Five particles on a line with contact forces, of masses 1, 1, 1, 1 and 5

In the 1D continuum (ħ = 1), five particles with masses 1, 1, 1, 1 and 5 have
H = p₁²/2 + p₂²/2 + p₃²/2 + p₄²/2 + p₅²/10 + δ(x₁₂) + δ(x₁₃) − 2δ(x₁₄) − 2δ(x₁₅) + δ(x₂₃) − 2δ(x₂₄) − 2δ(x₂₅) − 2δ(x₃₄) − 2δ(x₃₅) − 3δ(x₄₅).
E is the bottom of the spectrum at zero total momentum, with no exchange symmetry imposed. Here xᵢⱼ = xᵢ − xⱼ.

Final and intermediate bounds are rounded outwards (lower ones down, upper ones up). Percentage gaps come from the printed bounds.

1. Pairs. If the momentum k is conjugate to a separation x, the lowest level of ak² − gδ(x) is −g²/(4a). A sum of such terms is at least the sum of their minima, and repulsions can be dropped. If each particle splits its kinetic energy equally among its attractive pairs, they get a = 3/8, 0.275, 3/8, 0.275, 3/8, 0.275, 0.15, and E ≥ −(3·4/(3/8) + 3·4/0.275 + 9/0.15)/4 = −373/11 ≥ −33.91.

2. Local energy. The kinks of ψ = exp(−(1/6)(−3|x₁₂| − 3|x₁₃| + 6|x₁₄| + 10|x₁₅| − 3|x₂₃| + 6|x₂₄| + 10|x₂₅| + 6|x₃₄| + 10|x₃₅| + 15|x₄₅|)) cancel every δ. With the particles in a given order, ψ decays along each gap at a rate that sums the coefficients across it. Let Q = Σ (change of rate at a particle)²/(its mass). With rates in units of 1/6, Hψ/ψ = −(1/72)Q. Up to symmetry the orders are
12345: rates 10, 26, 48, 45; Q = 10² + 16² + 22² + 3² + 45²/5 = 1254
12354: rates 10, 26, 48, 33; Q = 10² + 16² + 22² + 15²/5 + 33² = 1974
12435: rates 10, 26, 35, 45; Q = 10² + 16² + 9² + 10² + 45²/5 = 942
12453: rates 10, 26, 35, 10; Q = 10² + 16² + 9² + 25²/5 + 10² = 662
12534: rates 10, 26, 31, 33; Q = 10² + 16² + 5²/5 + 2² + 33² = 1454
12543: rates 10, 26, 31, 10; Q = 10² + 16² + 5²/5 + 21² + 10² = 902
14235: rates 10, 31, 35, 45; Q = 10² + 21² + 4² + 10² + 45²/5 = 1062
14253: rates 10, 31, 35, 10; Q = 10² + 21² + 4² + 25²/5 + 10² = 782
15234: rates 10, 35, 31, 33; Q = 10² + 25²/5 + 4² + 2² + 33² = 1334
41235: rates 33, 31, 35, 45; Q = 33² + 2² + 4² + 10² + 45²/5 = 1614
By Barta's inequality the worst order, 12354, gives E ≥ −(1/72)·1974 = −329/12 ≥ −27.42.

3. The same ψ as a trial state. An order's weight is its relative multiplicity (1 unless marked) over the product of its rates:
Σ weights = 1/561600 + 1/411840 + 1/409500 + 1/91000 + 1/265980 + 1/80600 + 1/488250 + 1/108500 + 1/358050 + 1/1611225 ≤ 0.000048485,
Σ weights·Q = 1254/561600 + 1974/411840 + 942/409500 + 662/91000 + 1454/265980 + 902/80600 + 1062/488250 + 782/108500 + 1334/358050 + 1614/1611225 ≥ 0.047368,
so E ≤ −(1/72)·0.047368/0.000048485 ≤ −13.56.

Result: −27.42 ≤ E ≤ −13.56. Relative to the trial state's total binding, 13.56, the gaps are 150% (equal shares) and 102% (local energy). Orders equivalent to 12354 hold 5.0% of ψ², and those equivalent to 12543, with the largest weight, hold 25.6%.

The same argument bounds each pair of fragments. Their largest Q (0 for one without attraction) add up to one of these values, each shown for one split:
2345 and 1: 13² + 19² + 5²/5 + 27² = 1264
1235 and 4: 4² + 10² + 16² + 30²/5 = 552
1234 and 5: 6² + 12² + 18² = 504
345 and 12: 16² + 5²/5 + 21² = 702
235 and 14: 7² + 13² + 20²/5 + 6² + 6² = 370
234 and 15: 3² + 9² + 12² + 10² + 10²/5 = 354
123 and 45: 15² + 15²/5 = 270
So the break-up threshold is at least −(1/72)·1264 ≥ −17.56, which is too low for −13.56 to prove binding.

Second case. Five particles with masses 1, 1, 1, 1 and 5 have
H = p₁²/2 + p₂²/2 + p₃²/2 + p₄²/2 + p₅²/10 + δ(x₁₂) + δ(x₁₃) − 4δ(x₁₄) − 6δ(x₁₅) + δ(x₂₃) − 4δ(x₂₄) − 6δ(x₂₅) − 4δ(x₃₄) − 6δ(x₃₅).

1. Pairs. If each particle splits its kinetic energy equally among its attractive pairs, they get a = 5/12, 17/60, 5/12, 17/60, 5/12, 17/60, and E ≥ −(3·16/(5/12) + 3·36/(17/60))/4 = −10548/85 ≥ −124.10.

2. Local energy. The kinks of ψ = exp(−(1/2)(−|x₁₂| − |x₁₃| + 4|x₁₄| + 10|x₁₅| − |x₂₃| + 4|x₂₄| + 10|x₂₅| + 4|x₃₄| + 10|x₃₅|)) cancel every δ. With rates in units of 1/2, Hψ/ψ = −(1/8)Q. Up to symmetry the orders are
12345: rates 12, 26, 42, 30; Q = 12² + 14² + 16² + 12² + 30²/5 = 920
12354: rates 12, 26, 42, 12; Q = 12² + 14² + 16² + 30²/5 + 12² = 920
12435: rates 12, 26, 22, 30; Q = 12² + 14² + 4² + 8² + 30²/5 = 600
12453: rates 12, 26, 22, 12; Q = 12² + 14² + 4² + 10²/5 + 12² = 520
12534: rates 12, 26, 16, 12; Q = 12² + 14² + 10²/5 + 4² + 12² = 520
12543: rates 12, 26, 16, 12; Q = 12² + 14² + 10²/5 + 4² + 12² = 520
14235: rates 12, 16, 22, 30; Q = 12² + 4² + 6² + 8² + 30²/5 = 440
14253: rates 12, 16, 22, 12; Q = 12² + 4² + 6² + 10²/5 + 12² = 360
15234: rates 12, 22, 16, 12; Q = 12² + 10²/5 + 6² + 4² + 12² = 360
41235: rates 12, 16, 22, 30; Q = 12² + 4² + 6² + 8² + 30²/5 = 440
By Barta's inequality a worst order, 12345, gives E ≥ −(1/8)·920 = −115.

3. The same ψ as a trial state.
Σ weights = 1/393120 + 1/157248 + 1/205920 + 1/82368 + 1/59904 + 1/59904 + 1/126720 + 1/50688 + 1/50688 + 1/126720 ≤ 0.00011453,
Σ weights·Q = 920/393120 + 920/157248 + 600/205920 + 520/82368 + 520/59904 + 520/59904 + 440/126720 + 360/50688 + 360/50688 + 440/126720 ≥ 0.055927,
so E ≤ −(1/8)·0.055927/0.00011453 ≤ −61.03.

Result: −115 ≤ E ≤ −61.03. Relative to the trial state's total binding, 61.03, the gaps are 103% (equal shares) and 88.4% (local energy). Orders equivalent to 12345 hold 2.2% of ψ², and those equivalent to 14253, with the joint largest weight, hold 17.2%.

The same argument bounds each pair of fragments. Their largest Q (0 for one without attraction) add up to one of these values, each shown for one split:
2345 and 1: 13² + 15² + 8² + 20²/5 = 538
1235 and 4: 8² + 10² + 12² + 30²/5 = 488
1234 and 5: 2² + 4² + 6² + 12² = 200
345 and 12: 14² + 4² + 10²/5 = 232
235 and 14: 9² + 11² + 20²/5 + 4² + 4² = 314
234 and 15: 3² + 5² + 8² + 10² + 10²/5 = 218
123 and 45: 0
So the break-up threshold is at least −(1/8)·538 = −67.25, which is too low for −61.03 to prove binding.

Third case. Five particles with masses 1, 1, 1, 1 and 5 have
H = p₁²/2 + p₂²/2 + p₃²/2 + p₄²/2 + p₅²/10 − δ(x₁₂) − 2δ(x₁₃) − 2δ(x₁₄) − 3δ(x₁₅) − 2δ(x₂₃) − 2δ(x₂₄) − 3δ(x₂₅).

1. Pairs. If each particle splits its kinetic energy equally among its attractive pairs, they get a = 1/4, 3/8, 3/8, 0.175, 3/8, 3/8, 0.175, and E ≥ −(1/(1/4) + 4·4/(3/8) + 2·9/0.175)/4 = −785/21 ≥ −37.39.

2. Local energy. The kinks of ψ = exp(−(1/2)(|x₁₂| + 2|x₁₃| + 2|x₁₄| + 5|x₁₅| + 2|x₂₃| + 2|x₂₄| + 5|x₂₅|)) cancel every δ. With rates in units of 1/2, Hψ/ψ = −(1/8)Q. Up to symmetry, with relative multiplicities marked ×, the orders are
12345 (×2): rates 10, 18, 14, 10; Q = 10² + 8² + 4² + 4² + 10²/5 = 216
12354 (×2): rates 10, 18, 14, 4; Q = 10² + 8² + 4² + 10²/5 + 4² = 216
12534 (×2): rates 10, 18, 8, 4; Q = 10² + 8² + 10²/5 + 4² + 4² = 216
13245 (×2): rates 10, 10, 14, 10; Q = 10² + 4² + 4² + 10²/5 = 152
13254 (×2): rates 10, 10, 14, 4; Q = 10² + 4² + 10²/5 + 4² = 152
13425 (×2): rates 10, 10, 10, 10; Q = 10² + 10²/5 = 120
13452 (×2): rates 10, 10, 10, 10; Q = 10² + 10² = 200
13524 (×2): rates 10, 10, 10, 4; Q = 10² + 6² + 4² = 152
13542: rates 10, 10, 10, 10; Q = 10² + 10² = 200
15234 (×2): rates 10, 10, 8, 4; Q = 10² + 2² + 4² + 4² = 136
15324 (×2): rates 10, 10, 10, 4; Q = 10² + 6² + 4² = 152
31245 (×2): rates 4, 10, 14, 10; Q = 4² + 6² + 4² + 4² + 10²/5 = 104
31254 (×2): rates 4, 10, 14, 4; Q = 4² + 6² + 4² + 10²/5 + 4² = 104
31425 (×2): rates 4, 10, 10, 10; Q = 4² + 6² + 10²/5 = 72
31524: rates 4, 10, 10, 4; Q = 4² + 6² + 6² + 4² = 104
34125 (×2): rates 4, 8, 10, 10; Q = 4² + 4² + 2² + 10²/5 = 56
By Barta's inequality a worst order, 12345, gives E ≥ −(1/8)·216 = −27.

3. The same ψ as a trial state.
Σ weights = 2/25200 + 2/10080 + 2/5760 + 2/14000 + 2/5600 + 2/10000 + 2/10000 + 2/4000 + 1/10000 + 2/3200 + 2/4000 + 2/5600 + 2/2240 + 2/4000 + 1/1600 + 2/3200 = 0.00625,
Σ weights·Q = 432/25200 + 432/10080 + 432/5760 + 304/14000 + 304/5600 + 240/10000 + 400/10000 + 304/4000 + 200/10000 + 272/3200 + 304/4000 + 208/5600 + 208/2240 + 144/4000 + 104/1600 + 112/3200 = 0.798,
so E ≤ −(1/8)·0.798/0.00625 = −15.96.

Result: −27 ≤ E ≤ −15.96. Relative to the trial state's total binding, 15.96, the gaps are 134% (equal shares) and 69.2% (local energy). Orders equivalent to 12345 hold 1.3% of ψ², and those equivalent to 31254, with the largest weight, hold 14.3%.

The same argument bounds each pair of fragments. Their largest Q add up to one of these values, each shown for one split:
2345 and 1: 9² + 2² + 2² + 5²/5 = 94
1245 and 3: 8² + 6² + 4² + 10²/5 = 136
1234 and 5: 5² + 3² + 4² + 4² = 66
345 and 12: 1² + 1² = 2
234 and 15: 4² + 2² + 2² + 5² + 5²/5 = 54
125 and 34: 6² + 4² + 10²/5 = 72
124 and 35: 3² + 1² + 4² = 26
So the break-up threshold is at least −(1/8)·136 = −17, which is too low for −15.96 to prove binding.